Ising model on the spinel cation lattice, with J₁, J₂, J₄, Y and h

The infinite spinel cation lattice has sites (1,1,−3), (3,−1,−1) of type A and (0,0,0), (2,2,0), (2,0,2), (0,2,2) of type B, repeated with periods (4,4,0), (4,0,4) and (0,4,4), with metric R² = x² + y² + z². Each site has a spin σ = ±1, and H = Σ J σᵢσⱼ + Σ Y σᵢσⱼσₖσₗ − Σ h σᵢ, counting each pair once, with couplings labelled by symmetry class. Y acts on every image of the regular tetrahedron (0,0,0), (2,2,0), (2,0,2), (0,2,2) (1/3 per site).

class | R² | example | pairs per site
1 | 8 | (0,0,0) to (2,2,0), B–B | 2
2 | 11 | (−3,1,1) to (0,0,0), A–B | 4
4 | 24 | (0,0,0) to (4,−2,2), B–B | 4

Bound the ground-state energy per site, E₀, for (J₁, J₂, J₄, Y, h) = (4, −1, −1, 2, 3), (20, 12, −9, 11, 6) and (5, 3, 5, −1, 68).

With spatial averages M = ⟨σ⟩, C = ⟨σᵢσⱼ⟩ and U = ⟨σᵢσⱼσₖσₗ⟩, the energy per site is E = 2J₁C₁ + 4J₂C₂ + 4J₄C₄ + (1/3)YU − (1/3)hM_A − (2/3)hM_B. An inequality that holds in every state of a small cluster can be averaged over all the cluster's symmetry images. That makes it a linear constraint on these moments in any configuration, periodic or not. Below, a, b, c, … are the values on a cluster's sites, in order, and brackets give the classes of their pairs. Each step adds a constraint that the last optimum violates, and minimizes E again. The steps were picked from a wider search, with the final certificate known.

For (4, −1, −1, 2, 3), E = −M_A − 2M_B + 8C₁ − 4C₂ − 4C₄ + (2/3)U. Term by term, E ≥ −59/3 at the moments (M_A, M_B, C₁, C₂, C₄, U) = (1, 1, −1, 1, 1, −1).
On the pair a (0,0,0), b (2,2,0) [types BB; in class 1], L₁ = ⟨(1−a)(1−b)⟩ = 1 − 2M_B + C₁ ≥ 0. It was −2 at the last optimum; now linear programming gives E ≥ −53/3 at (1, 0, −1, 1, 1, −1).
On (0,0,0), (−3,1,1) [types BA; in class 2], L₂ = ⟨(1+a)(1−b)⟩ = 1 − M_A + M_B − C₂ ≥ 0. It was −1; now E ≥ −50/3 at (0, 0, −1, 1, 1, −1).
On the equilateral triangle a (0,0,0), b (2,2,0), c (2,0,2) [types BBB; all pairs in class 1], ⟨(a+b+c)²⟩ = 3 + 6C₁ ≥ 1, as the sum is odd, so L₃ = 1 + 3C₁ ≥ 0. It was −2; now E ≥ −37/3 at (1/3, 1/3, −1/3, 1, 1, −1).
On (0,0,0), (2,2,0), (4,−2,2) [types BBB; ab in class 1; ac, bc in 4], (a+b−c)² ≥ 1 gives L₄ = 1 + C₁ − 2C₄ ≥ 0. It was −4/3; now E ≥ −29/3 at (1/3, 1/3, −1/3, 1, 1/3, −1).
On (0,0,0), (−3,1,1), (0,2,2) [types BAB; ac in 1; ab, bc in 2], (a−b+c)² ≥ 1 gives L₅ = 1 + C₁ − 2C₂ ≥ 0. It was −4/3; now E ≥ −23/3 at (1, 1/3, −1/3, 1/3, 1/3, −1).
On the regular tetrahedron a (0,0,0), b (2,2,0), c (2,0,2), d (0,2,2) [types BBBB; all pairs in class 1], ⟨(a+b+c+d−1)²⟩ = 5 − 8M_B + 12C₁ ≥ 1, so L₆ = 1 − 2M_B + 3C₁ ≥ 0. It was −2/3; now E ≥ −20/3 at (1, 1/2, 0, 1/2, 1/2, −1).
The certificate is E + 20/3 = L₂ + 2L₄ + (3/2)L₅ + (3/2)L₆ + (2/3)(1 + U), in which no term is negative. From above, a search of periodic cells suggests σ = −1 only at (2,4,−2), (0,0,0), (4,−2,2), (−2,2,4), with periods (8,0,0), (0,8,0), (0,0,8) (24-site cell). Per cell 24 of 48, 24 of 96 and 24 of 96 pairs are antiparallel, which matches the optimum, so E₀ = −20/3.
Relative to the ordering energy (a uniformly random configuration’s energy minus this one’s), 20/3, the gap went 195%, 165%, 150%, 85%, 45%, 15%, 0, and dropping one constraint reopens it to 5.0% (L₂), 40% (L₄), 30% (L₅) or 15% (L₆). For general couplings the multipliers are 2J₁ + 2J₂ + 2J₄ − h on L₂, −2J₄ on L₄, (h − 2J₁ − 6J₂ − 2J₄)/2 on L₅, (6J₁ + 6J₂ + 6J₄ − h)/6 on L₆, (4h − 6J₁ − 6J₂ − 6J₄)/3 on (1 − M_A) and Y/3 on (1 + U). Varying J₄ alone, the proof holds for −3/2 ≤ J₄ ≤ −1.

For (20, 12, −9, 11, 6), E = −2M_A − 4M_B + 40C₁ + 48C₂ − 36C₄ + (11/3)U. With L₁ to L₆, E ≥ −79 at (1, 0, −1/3, −1, 1/3, −1).
On the sites of L₂, L₇ = ⟨(1−a)(1−b)⟩ = 1 − M_A − M_B + C₂ ≥ 0. It was −1; now E ≥ −77 at (0, 0, −1/3, −1, 1/3, −1).
On the sites of L₅, (a+b+c)² ≥ 1 gives L₈ = 1 + C₁ + 2C₂ ≥ 0. It was −4/3; now E ≥ −149/3 at (−1, 1, 1, −1, 1, −1).
On the regular tetrahedron a (0,0,0), b (2,2,0), c (2,0,2), d (0,2,2) [types BBBB], add these lines, whose means follow the arrows:
  −(ab + ac + ad + bc + bd + cd) → −6C₁
  3abcd → 3U
Over 2⁴ states the least sum is −3, so L₉ = 1 − 2C₁ + U ≥ 0. It was −2; now E ≥ −143/3 at (0, 1/2, 0, −1/2, 1/2, −1).
On the tetrahedron a (3,−1,−1), b (0,0,0), c (2,2,0), d (2,0,2) [types ABBB; bc, bd, cd in 1; ab, ac, ad in 2], ⟨(a+b+c+d−1)²⟩ = 5 − 2M_A − 6M_B + 6C₁ + 6C₂ ≥ 1, so L₁₀ = 2 − M_A − 3M_B + 3C₁ + 3C₂ ≥ 0. It was −1; now E ≥ −140/3 at (1/2, 0, 0, −1/2, 1/2, −1).
On a (3,−1,−1), b (0,0,0), c (2,2,0), d (2,0,2), e (0,2,2) [types ABBBB], add:
  −2a → −2M_A
  −(b + c + d + e) → −4M_B
  bc + bd + cd → 3C₁
  2(ab + ac + ad) → 6C₂
  bcde → U
Over 2⁵ states the least sum is −4, so L₁₁ = 4 − 2M_A − 4M_B + 3C₁ + 6C₂ + U ≥ 0. It was −1; now E ≥ −137/3 at (1, −1/2, 0, −1/2, 1/2, −1).
The certificate is E + 137/3 = 18L₄ + 21L₈ + L₉ + L₁₁ + (5/3)(1 + U). Take σ = −1 only at (2,4,−2), (3,−1,−1), (−1,3,−1), (0,0,0), (5,1,1), (1,5,1), (4,−2,2), (−1,−1,3), (3,3,3), (−2,2,4), (1,1,5), (5,5,5), with periods (8,0,0), (0,8,0), (0,0,8) (24-site cell). Per cell 24 of 48, 72 of 96 and 24 of 96 pairs are antiparallel, and the moments are (−1, 1/2, 0, −1/2, 1/2, −1), so E₀ = −137/3.
Relative to the ordering energy, 137/3, the gap went 73%, 69%, 8.8%, 4.4%, 2.2%, 0, and dropping one constraint reopens it to 51% (L₄), 60% (L₈), 4.4% (L₉) or 2.2% (L₁₁). The simpler choice of σ = −1 on type A and σ = +1 on type B has moments (−1, 1, 1, −1, 1, 1), so the certificate's nonzero term is 1 + U = 2, and it lies (5/3)·2 = 10/3 above the lower bound.

For (5, 3, 5, −1, 68), E = −(68/3)M_A − (136/3)M_B + 10C₁ + 12C₂ + 20C₄ − (1/3)U. With L₁ to L₁₁, E ≥ −199/3 at (1, 1, 1, 1, −1, 1).
On (0,0,0), (4,−2,2) [types BB; in class 4], L₁₂ = ⟨(1−a)(1−b)⟩ = 1 − 2M_B + C₄ ≥ 0. It was −2; now E ≥ −139/3 at (1, 0, −1/3, 0, −1, 1).
On (−4,2,−2), (0,0,0), (−2,4,2) [types BBB; all pairs in class 4], (a+b+c)² ≥ 1 gives L₁₃ = 1 + 3C₄ ≥ 0. It was −2; now E ≥ −377/9 at (1, 1/3, −1/9, 1/3, −1/3, 1).
On the tetrahedron a (−2,−2,0), b (0,0,0), c (2,0,2), d (0,2,2) [types BBBB; ab, bc, bd, cd in 1; ac, ad in 4], ⟨(a+b+c+d−1)²⟩ = 5 − 8M_B + 8C₁ + 4C₄ ≥ 1, so L₁₄ = 1 − 2M_B + 2C₁ + C₄ ≥ 0. It was −2/9; now E ≥ −367/9 at (1, 1/3, 0, 1/3, −1/3, 1).
On the sites of L₉, add:
  −2(a + b + c + d) → −8M_B
  ab + ac + ad + bc + bd + cd → 6C₁
  −abcd → −U
Over 2⁴ states the least sum is −3, so L₁₅ = 3 − 8M_B + 6C₁ − U ≥ 0. It was −2/3; now E ≥ −365/9 at (1, 1/3, 0, 1/3, −1/3, 1/3).
On a (0,−2,−2), b (4,−4,0), c (0,0,0), d (2,2,0), e (4,−2,2), f (2,0,2) [types BBBBBB], add:
  −(b + e) − 2(a + c + d + f) → −10M_B
  ac + cd + cf + df − be → 3C₁
  ab + ad + af + bf + ce + de → 6C₄
Over 2⁶ states the least sum is −5, so L₁₆ = 5 − 10M_B + 3C₁ + 6C₄ ≥ 0. It was −1/3; now E ≥ −119/3 at (1, 1/3, 1/9, 1/3, −1/3, 1).
The certificate is E + 119/3 = 12L₇ + 2L₁₂ + (2/3)L₁₃ + (1/3)L₁₅ + (8/3)L₁₆ + (32/3)(1 − M_A). Take σ = −1 only where z ≡ 0 mod 6 (18-site cell). Per cell 16 of 36, 24 of 72 and 48 of 72 pairs are antiparallel, which matches the optimum, so E₀ = −119/3.
Relative to the ordering energy, 119/3, the gap went 67%, 17%, 5.6%, 2.8%, 2.2%, 0, and dropping one constraint reopens it to 16% (L₇) or 2.2% (L₁₆). Dropping just L₁₂, L₁₃ or L₁₅ costs nothing. As U = 1 − 6L₁₂ − 2L₁₃ − L₁₅ + 2L₁₆, and U ≤ 1 always, any configuration within ε of E₀ has 1 − 3ε ≤ U ≤ 1.

The searches whose results were kept took 0.7 s.